Handy–Bessis bounds for the potential 10/r⁶ + r⁴ + 2r⁶ (four dimensions, ℓ = 0)

A particle in four dimensions has H = ½p² + V(r), with V = 10/r⁶ + r⁴ + 2r⁶ and ħ = m = 1. Its angular momentum is ℓ = 0. Bound the lowest level of this sector, E₀.

Bounds, including derived ones, are rounded outwards (lower ones down, upper ones up). Widths come from the printed numbers.

The reduced radial function u obeys −0.5u″ + Uu = Eu, with U = 10r⁻⁶ + 0.375r⁻² + r⁴ + 2r⁶, and vanishes at the origin faster than any power. The lowest state has no node, so μₜ = ∫rᵗu dr are the moments of a positive measure. For a test function h, (H − E)h = R with
  R = −0.5h″ + (2r⁶ + r⁴ + 0.375r⁻² + 10r⁻⁶ − E)h.
At E = E₀, ∫Ru dr = 0. Taking h = rᵗ for any integer t gives
  2μₜ₊₆ + μₜ₊₄ − Eμₜ − 0.125(2t + 1)(2t − 3)μₜ₋₂ + 10μₜ₋₆ = 0
With μ₀ = 1, in terms of E, μ₁, μ₋₁, μ₂, μ₋₂, μ₃, μ₋₃, μ₄, μ₋₄, μ₅, μ₋₅ and μ₆,
  μ₋₆ = (8E − 3μ₋₂ − 8μ₄ − 16μ₆)/80
  μ₋₇ = (8Eμ₋₁ − 8μ₃ + 5μ₋₃ − 16μ₅)/80
  μ₇ = (8Eμ₁ − 3μ₋₁ − 8μ₅ − 80μ₋₅)/16
  μ₋₈ = (−8μ₂ + 8Eμ₋₂ − 16μ₄ + 21μ₋₄)/80

Their Hankel matrix must be positive, also when weighted by r. Where that fails, some h has R > 0, which the integral above forbids at E₀. At E = 14,
  h = 0.4r − 2.353 + 4.73r⁻¹ − 3.7r⁻² + r⁻³
  h″ = 9.46r⁻³ − 22.2r⁻⁴ + 12r⁻⁵
  R = 0.8r⁷ − 4.706r⁶ + 9.86r⁵ − 9.753r⁴ + 6.73r³ − 3.7r² − 4.6r + 32.942 − 66.07r⁻¹ + 50.917625r⁻² − 16.95625r⁻³ + 9.7125r⁻⁴ − 1.625r⁻⁵ − 23.53r⁻⁶ + 47.3r⁻⁷ − 37r⁻⁸ + 10r⁻⁹
R is positive for r > 0, with minimum 0.0098 at r ≈ 1.17. As h > 0 too, the local energy E + R/h exceeds E, and E₀ > 14 (Barta).
At E = 18,
  h = 3r² − 16.95r + 37.8357 − 42.647r⁻¹ + 25.8r⁻² − 8r⁻³ + r⁻⁴
  h″ = 6 − 85.294r⁻³ + 154.8r⁻⁴ − 96r⁻⁵ + 20r⁻⁶
  R = 6r⁸ − 33.9r⁷ + 78.6714r⁶ − 102.244r⁵ + 89.4357r⁴ − 58.647r³ − 26.2r² + 297.1r − 681.9176 + 761.28975r⁻¹ − 450.2116125r⁻² + 170.654375r⁻³ − 55.725r⁻⁴ − 124.5r⁻⁵ + 368.732r⁻⁶ − 426.47r⁻⁷ + 258r⁻⁸ − 80r⁻⁹ + 10r⁻¹⁰
R is positive for r > 0, with minimum 0.0013 at r ≈ 1.17. Also h > 0, so E₀ > 18.
At E = 21,
  h = 1.8r³ − 15.09r² + 53.332r − 103.6573 + 121.3377r⁻¹ − 87.93r⁻² + 38.7r⁻³ − 9.5r⁻⁴ + r⁻⁵
  h″ = 10.8r − 30.18 + 242.6754r⁻³ − 527.58r⁻⁴ + 464.4r⁻⁵ − 190r⁻⁶ + 30r⁻⁷
  R = 3.6r⁹ − 30.18r⁸ + 108.464r⁷ − 222.4046r⁶ + 296.0074r⁵ − 279.5173r⁴ + 160.9377r³ + 209.96r² − 1083.997r + 2176.73455 − 2527.0922r⁻¹ + 1807.6585125r⁻² − 870.5360625r⁻³ + 279.41625r⁻⁴ + 294.6325r⁻⁵ − 945.1355r⁻⁶ + 1198.752r⁻⁷ − 879.3r⁻⁸ + 387r⁻⁹ − 95r⁻¹⁰ + 10r⁻¹¹
R is positive for r > 0, with minimum 2.1×10⁻⁴ at r ≈ 1.01. Here h changes sign at r ≈ 0.702 and 1.70. Kept only where h < 0, so that hR < 0, the test function is a trial state of energy below E, so E₀ < 21.
The table has the best bounds found as more moments are used, each with an exactly checked h. Diagonalization guides the search for E. The interval's width is relative to the first excitation energy in this sector, E₁ − E₀ ≈ 19.1.

moments | matrix size | E₀ | width | seconds
r⁻⁷ to r⁵ | 7 | ≥ 10.0 | — | 0.03
r⁻⁸ to r⁶ | 8 | ≥ 11.5 | — | 0.05
r⁻⁹ to r⁷ | 9 | ≥ 14.4 | — | 0.06
r⁻¹¹ to r⁹ | 11 | [18.3, 20.8] | 0.13 | 0.1
r⁻¹³ to r¹¹ | 13 | [19.87, 20.23] | 0.019 | 0.2
r⁻¹⁵ to r¹³ | 15 | [19.979, 20.012] | 0.0017 | 0.2
r⁻¹⁷ to r¹⁵ | 17 | [19.9888, 19.9922] | 1.8×10⁻⁴ | 0.3
r⁻²¹ to r¹⁹ | 21 | [19.991509, 19.991544] | 1.8×10⁻⁶ | 0.7

With moments from r⁻¹³ to r¹¹: without the matrix weighted by r, only E₀ ≥ 15.6 is found.

Let E* be the lowest level for ℓ = 1. With test functions h,
  R = −0.5h″ + (2r⁶ + r⁴ + 1.875r⁻² + 10r⁻⁶ − E)h
  2μₜ₊₆ + μₜ₊₄ − Eμₜ − 0.125(2t + 3)(2t − 5)μₜ₋₂ + 10μₜ₋₆ = 0
  μ₋₆ = (8E − 15μ₋₂ − 8μ₄ − 16μ₆)/80
  μ₋₇ = (8Eμ₋₁ − 8μ₃ − 7μ₋₃ − 16μ₅)/80
  μ₇ = (8Eμ₁ − 15μ₋₁ − 8μ₅ − 80μ₋₅)/16
At E = 15,
  h = 0.4r − 2.34 + 4.72r⁻¹ − 3.7r⁻² + r⁻³
  h″ = 9.44r⁻³ − 22.2r⁻⁴ + 12r⁻⁵
  R = 0.8r⁷ − 4.68r⁶ + 9.84r⁵ − 9.74r⁴ + 6.72r³ − 3.7r² − 5r + 35.1 − 70.05r⁻¹ + 51.1125r⁻² − 10.87r⁻³ + 4.1625r⁻⁴ − 0.125r⁻⁵ − 23.4r⁻⁶ + 47.2r⁻⁷ − 37r⁻⁸ + 10r⁻⁹
R is positive for r > 0, with minimum 0.012 at r ≈ 1.17. Also h > 0, so E* > 15.
At E = 40,
  h = 0.2r² − 1.95r + 7.457 − 13.68r⁻¹ + 12.65r⁻² − 5.7r⁻³ + r⁻⁴
  h″ = 0.4 − 27.36r⁻³ + 75.9r⁻⁴ − 68.4r⁻⁵ + 20r⁻⁶
  R = 0.4r⁸ − 3.9r⁷ + 15.114r⁶ − 29.31r⁵ + 32.757r⁴ − 25.08r³ + 6.65r² + 72.3r − 297.105 + 543.54375r⁻¹ − 492.018125r⁻² + 216.03r⁻³ − 52.23125r⁻⁴ + 4.0125r⁻⁵ + 66.445r⁻⁶ − 136.8r⁻⁷ + 126.5r⁻⁸ − 57r⁻⁹ + 10r⁻¹⁰
R is positive for r > 0, with minimum 0.0086 at r ≈ 0.853. Here h changes sign at r ≈ 0.794 and 1.58, so E* < 40.
Moments from r⁻²¹ to r¹⁹ put E* in [21.158924, 21.158962], and E* − E₀ in [1.167380, 1.167453].